Closed-form bounds for a C₁₇H₁₃ radical with three hexagons in the Hubbard model

The molecule is C₁₇H₁₃, with the SMILES [CH2]c1ccc2cccc(-c3ccccc3)c2c1. Its 17 carbons, numbered in that order, have one π orbital each, and the 19 bonds are 1–2–…–15, 16–17, 2–17, 5–16, 9–16 and 10–15. The Hamiltonian is H = −t Σ hᵢⱼ + U Σ nᵢ↑nᵢ↓, where hᵢⱼ = Σσ (c†ᵢσ cⱼσ + h.c.) hops along a bond. Here t = 1 and U = 1, so energies are in units of t.

We bracket E₀, the lowest energy of this finite lattice model with 17 π electrons, from the bond graph and its spectrum. Working figures are rounded, while bounds come from interval arithmetic.

Bounds are rounded outwards (lower ones down, upper ones up), and working figures to the nearest. Gaps and percentages come from the printed bounds.

The graph is bipartite, with the nine atoms 1, 3, 5, 7, 9, 11, 13, 15 and 17 on one sublattice and eight on the other, so by Lieb's theorem the ground state has spin 1/2. Its adjacency matrix A has one zero eigenvalue, and the others are ±x, where y = x² solves y⁸ − 19y⁷ + 145y⁶ − 578y⁵ + 1312y⁴ − 1732y³ + 1293y² − 493y + 71 = 0. So x = 2.4283, 2.0799, 1.7500, 1.4449, 1.1354, 1 (twice) and 0.5811. Dropping the repulsion gives E₀ ≥ −2Σx ≥ −22.840.

At half filling the repulsion equals 0.5Σ(nᵢ − 1)². Give each atom all of its repulsion and half of each hop. Its d neighbours act as one orbital with hopping √d/2, so that star's lowest energy is 0.25 − √(0.0625 + d). With one of degree 1, 11 of degree 2 and five of degree 3, E₀ ≥ −0.7808 − 11×1.1862 − 5×1.5000 = −21.3290.

Langer and Mattis's bound splits H − 4.25 by spin, into two copies of Tσ + 0.25Σsᵢ(nᵢσ − ½), where Tσ is one spin's hopping and sᵢ = 2nᵢ,−σ − 1 = ±1 is conserved. With s the diagonal matrix of those signs, each is at least −½tr√(A² + 0.0625 − 0.25(As + sA)). Changing sign on one sublattice reverses only the last term, so by concavity it can be dropped:
E₀ ≥ 4.25 − tr√(A² + 0.0625) ≈ 4.25 − 2(2.4411 + 2.0949 + 1.7678 + 1.4664 + 1.1626 + 2×1.0308 + 0.6326) − 0.25 = −19.2540, and the certified bound is E₀ ≥ −19.254.

For upper bounds, let the two spins fill the negative levels of −A with opposite staggered potentials ±Δ. At Δ = 0.05, with ω = √(x² + Δ²), each eigenvalue ±x contributes −x²/ω to the hopping energy and Δ/ω to the total staggered moment.

x | eigenvalues | ω | x²/ω | Δ/ω
2.4283 | 2 | 2.429 | 2.428 | 0.021
2.0799 | 2 | 2.081 | 2.079 | 0.024
1.7500 | 2 | 1.751 | 1.749 | 0.029
1.4449 | 2 | 1.446 | 1.444 | 0.035
1.1354 | 2 | 1.137 | 1.134 | 0.044
1.0000 | 4 | 1.001 | 0.999 | 0.050
0.5811 | 2 | 0.583 | 0.579 | 0.086
0.0000 | 1 | 0.050 | 0.000 | 1.000

The hopping energy is −22.822, and the moment per atom is m = 0.0987. Each atom's double occupancy is (1 − mᵢ²)/4, and uneven moments only lower the total, so this spin-density wave's repulsion is at most 4.25(1 − m²) ≈ 4.209, and E₀ ≤ −18.613. A self-consistent unrestricted determinant reaches −18.689, with |n↑ − n↓| = 0.64 (1), 0.25 (17), 0.09 (3), 0.07 (2), 0.06 (5, 7, 9), 0.04 (4), 0.03 (6, 16), 0.02 (8, 11, 15), 0.01 (10, 13) and 0.004 (12, 14) on the atoms in brackets.

A product of singlets puts the six-electron ground state on the hexagons {2, 3, 4, 5, 16, 17} and {10, 11, 12, 13, 14, 15} (at most −6.6011 each) and the two-electron one on 6–7 and 8–9 (0.5 − √4.25 = −1.5616 each), and leaves one electron on atom 1. The other five bonds average to zero, so E₀ ≤ −16.325.

With the unrestricted determinant, −19.254 ≤ E₀ ≤ −18.689, a gap of 3.0% of that state's binding energy from separate atoms. The ground state is also a trial state at any other U′, with energy E₀ + (U′ − 1)D, where D = Σ⟨nᵢ↑nᵢ↓⟩. Langer and Mattis's bound is −22.840 at U′ = 0 and −15.240 at U′ = 2.5, so (−15.240 + 18.689)/1.5 ≤ D ≤ (−18.689 + 22.840)/1. The mean double occupancy D/17 therefore lies between 0.135 and 0.245.